Stretching zero-point energy of 3-bromothietane

Consider the 5 bonds to hydrogen of 3-bromothietane (SMILES BrC1CSC1), leaving out all other motion: 1 is C–H (1.097 Å, a = 1.96 Å⁻¹); 2 and 3 are C–H (1.099 Å, a = 1.94 Å⁻¹); 4 and 5 are C–H (1.100 Å, a = 1.96 Å⁻¹). With Δrᵢ a bond's extension and aᵢ its Morse parameter, let xᵢ = aᵢΔrᵢ ∈ ℝ, pᵢ = −i∂/∂xᵢ and yᵢ = 1 − exp(−xᵢ). Wilson's kinetic matrix and B3LYP/def2-SVP force constants, rounded and without couplings under 0.4%, give symmetric matrices g and f. In cm⁻¹, H = p·gp + y·fy, with

p·gp = 69.7(p₁² + p₄² + p₅²) + 68.2(p₂² + p₃²) − 3.7(p₂p₄ + p₃p₅),
y·fy = 35400y₁² + 36000(y₂² + y₃²) + 34800(y₄² + y₅²) + 390(y₂y₄ + y₃y₅).

Bound its lowest eigenvalue E. All claims are about this model, not about experiment.

Bounds, including any figure marked "at least", are rounded outwards (lower ones down, upper ones up); within lower bounds, ε and d·η/2 are rounded up, and the bonds' energies down, while the full N is shrunk slightly. The percentages below come from the printed numbers.

Uncoupled, each bond would be a Morse oscillator with energy √(gᵢᵢfᵢᵢ) − gᵢᵢ/4, in all 1553.3646 + 2·1549.8578 + 2·1539.9959 = 7733.0720. Since |2gᵢⱼpᵢpⱼ| ≤ ε(gᵢᵢpᵢ² + gⱼⱼpⱼ²) for ε = |gᵢⱼ|/√(gᵢᵢgⱼⱼ), and likewise for f, paying for the cross terms leaves the shares (1, 0.973, 0.973, 0.973, 0.973) of the gᵢᵢ and (1, 0.994, 0.994, 0.994, 0.994) of the fᵢᵢ. So E ≥ 1553.36 + 2·1524.37 + 2·1514.68 = 7631.46, and with one quantum in bond 4 the next level is at least 10559.09.

Completing a square with any vector field F(x) gives p·gp ≥ div F − F·g⁻¹F. Take F = N(y − η) for a matrix N with diagonal d, so that div F = Σdᵢ(1 − yᵢ), and put η = f⁻¹d/2. What remains is a quadratic form, and

E ≥ tr N − d·η/2 whenever f − Nᵀg⁻¹N ⪰ 0.

For N = diag(1570.7, 1550, 1550, 1540.5, 1540.5) that matrix has the pivots 4.04, 747, 747, 4.78, 4.78, and E ≥ 7751.7 − 84.52. The choice N = √(gf) makes the matrix vanish. Its trace is half the sum of the harmonic frequencies 3089.3, 3089.3, 3141.6, 3158.6, 3158.6, which before their rounding is at least 7818.6299. It has d = (1570.79, 1566.70, 1566.70, 1557.22, 1557.22) and η = (0.0222, 0.0216, 0.0216, 0.0223, 0.0223), whose unrounded values give d·η/2 ≤ 85.9794. A rounded version that passes the test exactly is N = [1570.78, 0, 0, 0, 0; 0, 1566.7, 0, −16.35, 0; 0, 0, 1566.7, 0, −16.35; 0, −16.97, 0, 1557.21, 0; 0, 0, −16.97, 0, 1557.21], which gives 7732.621.

From above, take the product of exp(−bᵢ(1 − mᵢ)xᵢ + bᵢyᵢ), with b = (22.54, 22.98, 22.98, 22.34, 22.34) and means ⟨y⟩ = m = (0.0222, 0.0216, 0.0216, 0.0223, 0.0223). Its energy is 3823.839 (kinetic) + 3823.585 (variances) + 86.026 (m·fm). Ritz's method multiplies it by polynomials in y. Each distance below is to the best opposite bound, 7732.656652 or 7732.656654, relative to the anharmonic correction 85.9794.

method | bound | distance | time
N diagonal | ≥ 7667.18 | 76% | 20 ms
N on bonds that meet (9 entries) | ≥ 7732.6505 | 0.0072% | 20 ms
N full (25 entries) | ≥ 7732.6505 | 0.0072% | 2 ms
degree 0 (1 function) | ≤ 7733.46 | 0.93% | 30 ms
degree 2 (21 functions) | ≤ 7732.669 | 0.014% | 30 ms
degree 4 (126 functions) | ≤ 7732.656665 | 1.5×10⁻⁵% | 40 ms
degree 6 (462 functions) | ≤ 7732.656654 | 2.3×10⁻⁶% | 40 ms

Temple's inequality, with the variance 0.0008884 at degree 6 and the next level's bound 10559.09, gives E ≥ 7732.656652. That beats the full N. So 7732.656652 ≤ E ≤ 7732.656654 for 3-bromothietane, and the uncoupled value is too high by at least 0.41.

Forcing some entries of N to zero, and maximizing its trace again, shows what the 5 kinds of pair with the largest |NᵢⱼNⱼᵢ| are worth; the loss is the fall in the lower bound. Couplings are relative to the geometric mean of the diagonal, and the correlation of the y's is the Ritz state's.

pairs | bonds | in g | in f | correlation | loss
(2,4) (3,5) | C–H, C–H | −0.027 | 0.006 | −0.016 | 65
(1,2) (1,3) | C–H, C–H | 0 | 0 | 0.000 | <0.3
(1,4) (1,5) | C–H, C–H | 0 | 0 | 0.000 | <0.3
(2,3) | C–H, C–H | 0 | 0 | −1×10⁻¹¹ | <0.3
(2,5) (3,4) | C–H, C–H | 0 | 0 | −1×10⁻¹¹ | <0.3

For other masses, recalculate the full N, and the Ritz value at degree 6 with b and m adapted to the new g. A deuteron on bond 1 makes g₁₁ = 37.6 and 7323.5930 ≤ E ≤ 7323.5992. A deuteron on bond 2 makes g₂₂ = 36.75 and 7323.5974 ≤ E ≤ 7323.6042. A deuteron on bond 4 makes g₄₄ = 37.6 and 7326.9184 ≤ E ≤ 7326.9252. These brackets do not decide which site is lowest.

Gaps and ratios use the printed bounds unless stated. Intermediate decimals and uncertified values are each rounded from full precision. The final lower bound is from Temple's inequality. The rounded N that is printed proves less.